Driven two-mode Jaynes–Cummings model with a Kerr term: lowest level of a sector

A doublet (σz = ±1, σ₊ = σ₋† = |↑⟩⟨↓|) couples to untruncated oscillators a and b. In units of a's quantum,
H = a†a + 1.5b†b + 0.5σz + 0.05a†²a² + 0.3(abσ₊ + a†b†σ₋) + 0.25(σ₊ + σ₋).
Enclose the lowest energy E among the states that H connects to |0,1,↓⟩ (no quanta in a, one in b).

Bounds are rounded outwards (lower ones down, upper ones up). Gaps, misses and percentage errors come from the printed numbers.

abσ₊ annihilates |0,1,↓⟩, and σ₊ and a†b†σ₋ alternately generate |0,1,↓⟩, |0,1,↑⟩, |1,2,↓⟩, |1,2,↑⟩, |2,3,↓⟩, …. In this chain d(n) = ⟨n|H|n⟩ and β(n) = ⟨n−1|H|n⟩², counting sites from 0.
|j,j+1,↓⟩: d(2j) = j + 1.5(j+1) − 0.5 + 0.05j(j−1) = 0.05j² + 2.45j + 1, β(2j) = 0.09j(j+1).
|j,j+1,↑⟩: d(2j+1) = j + 1.5(j+1) + 0.5 + 0.05j(j−1) = 0.05j² + 2.45j + 2, β(2j+1) = 0.0625.
Thus d = 1, 2, 3.5, 4.5, 6.1, 7.1, 8.8, 9.8, … and β = 0, 0.0625, 0.18, 0.0625, 0.54, 0.0625, 1.08, 0.0625, ….

For any weight q > 0, a link can lower the energy by at most qψ(n)² + (β/q)ψ(n−1)², by a completed square. So H ≥ diag R, with R(n) = d(n) − q(n) − β(n+1)/q(n+1) and q(0) = 0. The weights q(2j) = 1.25(j+1) and q(2j+1) = 1 give, for n ≥ 1,
R(2j) = 0.05j² + 2.45j + 1 − 1.25(j+1) − 0.0625 = 0.05j² + 1.2j − 0.3125,
R(2j+1) = 0.05j² + 2.45j + 2 − 1 − 0.072(j+1) = 0.05j² + 2.378j + 0.928.
So R = 0.9375, 0.928, 0.9375, 3.356, 2.2875, … and E ≥ R(1) = 0.928.

Now keep sites 0 to 3 exact. For the tail, q(2j) = 1.25(j+1) and q(2j+1) = 1.25 give, for n ≥ 1,
R(2j) = 0.05j² + 2.45j + 1 − 1.25(j+1) − 0.05 = 0.05j² + 1.2j − 0.3,
R(2j+1) = 0.05j² + 2.45j + 2 − 1.25 − 0.072(j+1) = 0.05j² + 2.378j + 0.678.
Beyond site 3, R(n) ≥ R(4) = 2.3 ≥ x = 0.9369, so there the pivots of H − x, eliminated inwards by p(n) = d(n) − x − β(n+1)/p(n+1), are at least q(n). From q(4) = 3.75, rounding down:
p(3): 3.5631 − 0.54/3.75 → 3.4191
p(2): 2.5631 − 0.0625/3.4191 → 2.5448
p(1): 1.0631 − 0.18/2.5448 → 0.9923
p(0): 0.0631 − 0.0625/0.9923 → 0.0001
All are positive, so E ≥ 0.9369. The state ψ = (50, −13, 2) has Σψ² = 2673 and Σdψ² = 2500 + 338 + 14 = 2852, and the links subtract 2(650√0.0625 + 26√0.18) ≥ 347.06, so ⟨H⟩ ≤ (2852 − 347.06)/2673 ≤ 0.9372.

The coupling lowers the level by S = d(0) − E ≈ 0.0630. Each row is a separate certificate, whose pivots keep more digits than the worked ones.
last site kept | lower (pivots) | upper (chain cut there) | gap/S | time
1 | 0.9369 | 0.9410 | 0.065 | 3 ms
2 | 0.936958 | 0.937043 | 0.0013 | 4 ms
3 | 0.9370120 | 0.9370133 | 2.1e-5 | 2 ms
4 | 0.9370123641 | 0.9370123730 | 1.4e-7 | 4 ms

The bound 0.928 misses by 14% of S, of which 99.36% is ⟨R⟩ − R(1) and 0.64% the dropped squares. Uncertified, ⟨a†a⟩ ≈ 0.00167, ⟨b†b⟩ ≈ 1.00 and ⟨σz⟩ ≈ −0.881.

Second-order perturbation theory about site 0 gives 1 − 0.0625/1 ≈ 0.937500, which is too high by 0.77% of S. Fourth order adds (0.0625/1²)(0.0625/1 − 0.18/2.5) ≈ −0.000594, and the sum, 0.936906, is too low by 0.17% of S.

With the couplings scaled by λ, new round weights, and the miss and S taken from each row's upper bound:
λ | bound from the least R | E | its miss/S
0.25 | 0.99375 | [0.99609, 0.99610] | 60%
0.5 | 0.97500 | [0.98433, 0.98434] | 60%
1.5 | 0.8125 | [0.8574, 0.8575] | 32%
2 | 0.7120 | [0.7462, 0.7463] | 14%
3 | 0.3750 | [0.4378, 0.4379] | 11%